Is there a gap in a chain of 4 species with biased exchange?

Each site of an infinite chain has the states |0⟩, |1⟩, |2⟩, |3⟩, and H = Σhᵢ, where hᵢ acts on 2 consecutive sites as P₁ + P₂ + P₃ + P₄ + P₅ + P₆, with orthogonal projectors on
P₁: |01⟩ − 2|10⟩
P₂: |02⟩ − 2|20⟩
P₃: 2|03⟩ − 3|30⟩
P₄: 3|12⟩ − |21⟩
P₅: 2|13⟩ − |31⟩
P₆: |23⟩ − 4|32⟩
Bound Δ, the infimum of the positive spectrum over all finite defects and domain walls between zero-energy states.

All bounds are rounded outwards (lower ones down, upper ones up). The factor after “at least” comes from the printed bounds, and is rounded down.

The moves conserve the counts N(1), N(2) and N(3). Up to period 3, the repeating patterns on which no term acts are 0, 1, 2 and 3.

Upper bounds. H maps a finite defect in such patterns only to other shapes and positions of it, and any positive level among these is at least Δ (z is the Bloch phase per step, tried at ±1). A search of hundreds of defects for low levels gave these examples:
- …111 2 111… only hops, in steps of 1. On it 10H = 10 − 3z − 3z⁻¹. At z = 1 this is 2/5.
- …000 1 000… only hops, in steps of 1. On it 5H = 5 − 2z − 2z⁻¹. At z = 1 this is 1/5.
- …000 3 000… only hops, in steps of 1. On it 13H = 13 − 6z − 6z⁻¹. At z = 1 this is 1/13.

On 3 sites, h₁+h₂ splits the strings on which it acts into connected classes. Those with the lowest nonzero levels are:
001 010 100 (and 5 more with this spectrum): [[1,−2,0], [−2,5,−2], [0,−2,4]]/5, eigenvalues 0, 3/5, 7/5
003 030 300 (and 1 more with this spectrum): [[4,−6,0], [−6,13,−6], [0,−6,9]]/13, eigenvalues 0, 7/13, 19/13
012 021 102 120 201 210 (and 1 more with this spectrum): [[11,−3,−4,0,0,0], [−3,3,0,0,−4,0], [−4,0,10,−4,0,0], [0,0,−4,17,0,−3], [0,−4,0,0,10,−4], [0,0,0,−3,−4,9]]/10, eigenvalues 0, 3/5 (×2), 7/5 (×2), 2
023 032 203 230 302 320: [[286,−260,−442,0,0,0], [−260,1380,0,0,−510,0], [−442,0,1224,−510,0,0], [0,0,−510,830,0,−260], [0,−510,0,0,986,−442], [0,0,0,−260,−442,1924]]/1105, characteristic polynomial x(x − 2)(221x² − 442x + 168)², eigenvalues 0, 0.510 (×2), 1.49 (×2), 2
112 121 211 (and 1 more with this spectrum): [[9,−3,0], [−3,10,−3], [0,−3,1]]/10, eigenvalues 0, 7/10, 13/10
123 132 213 231 312 321: [[163,−40,−51,0,0,0], [−40,296,0,0,−68,0], [−51,0,153,−68,0,0], [0,0,−68,44,0,−40], [0,−68,0,0,187,−51], [0,0,0,−40,−51,177]]/170, characteristic polynomial x(x − 2)(850x² − 1700x + 777)², eigenvalues 0, 0.707 (×2), 1.29 (×2), 2

Lower bounds. Let εₘ be the least nonzero level of m consecutive terms with open ends. Terms more than 1 apart commute, so their products are ≥ 0, and ‖h‖ ≤ 1. Squaring the block and adding its translates, as Knabe did, then gives Δ ≥ (mεₘ − 1)/(m − 1). Gosset and Mozgunov's weights j(m + 1 − j) on the terms give (35/32)(ε₅ − 1/7) at m = 5. A semidefinite program also finds a γ for which H² − γH splits into positive m-term pieces and positive distant products, so Δ ≥ γ.
m | largest matrix | εₘ ≥ | in the class of | Knabe | Gosset–Mozgunov | unknowns in the program | γ | seconds
2 | 6 | 0.5102 | 023 | 0.0204 | 0.0204 | 6 | 0.0769230 | 0.05
3 | 24 | 0.3232 | 0023 | none | 0.0322 | – | not run | 0.02
4 | 60 | 0.2352 | 00023 | none | 0.0419 | – | not run | 0.04
5 | 180 | 0.1874 | 000023 | none | 0.0487 | – | not run | 0.2

A short certificate, checked exactly, is M = {h₁,h₂} + ΣᵢΣ_P aᵢ(P) Pᵢ ≥ 0, where h = ΣP:
projector | a₁, a₂ | 1 − Σa
P₁, P₄, P₅ | 1/2, 11/26 | 1/13
P₂ | 2/3, 10/39 | 1/13
P₃ | 6/13, 6/13 | 1/13
P₆ | 1/3, 23/39 | 1/13
The anticommutators have total weight 1 at distance 1, as in H², and farther terms commute and have products ≥ 0. So the translates of M add up to at most H² − (1/13)H, and Δ ≥ 1/13. On each class of connected states on which a term acts, M is
001 010 100 (and 3 more with this spectrum): [[55,−162,104], [−162,493,−338], [104,−338,260]]/650, characteristic polynomial x(32500x² − 40400x + 1407), eigenvalues 0, 0.0359, 1.21
002 020 200 (and 1 more with this spectrum): [[50,−178,156], [−178,642,−572], [156,−572,520]]/975, characteristic polynomial x(24375x² − 30300x + 224), eigenvalues 0, 0.00744, 1.24
003 030 300 (and 1 more with this spectrum): [[24,−60,36], [−60,150,−90], [36,−90,54]]/169, eigenvalues 0 (×2), 228/169
012 021 102 120 201 210: [[3279,−963,−2496,624,468,0], [−963,841,468,0,−1508,624], [−2496,468,3008,−3052,0,468], [624,0,−3052,8171,468,−2457], [468,−1508,0,468,3658,−2064], [0,624,468,−2457,−2064,2139]]/3900, eigenvalues 0, 0.0350, 0.0676, 1.21, 1.31, …
013 031 103 130 301 310: eigenvalues 0, 0.0285, 0.0359, 1.19, 1.21, …
023 032 203 230 302 320: eigenvalues 0, 0.00134, 0.0265, 1.46, 1.55, …
112 121 211 (and 1 more with this spectrum): [[495,−516,117], [−516,874,−234], [117,−234,65]]/1300, characteristic polynomial x(65000x² − 71700x + 7189), eigenvalues 0, 0.112, 0.992
123 132 213 231 312 321: eigenvalues 0, 0.0693, 0.118, 0.894, 0.978, …
223 232 322 (and 1 more with this spectrum): [[391,−1720,624], [−1720,7725,−3380], [624,−3380,3536]]/11271, eigenvalues 0, 0.151, 0.883

The certificate meets the last defect's level, so Δ = 1/13 exactly. The level ε₅ exceeds Δ by a factor of at least 2.4.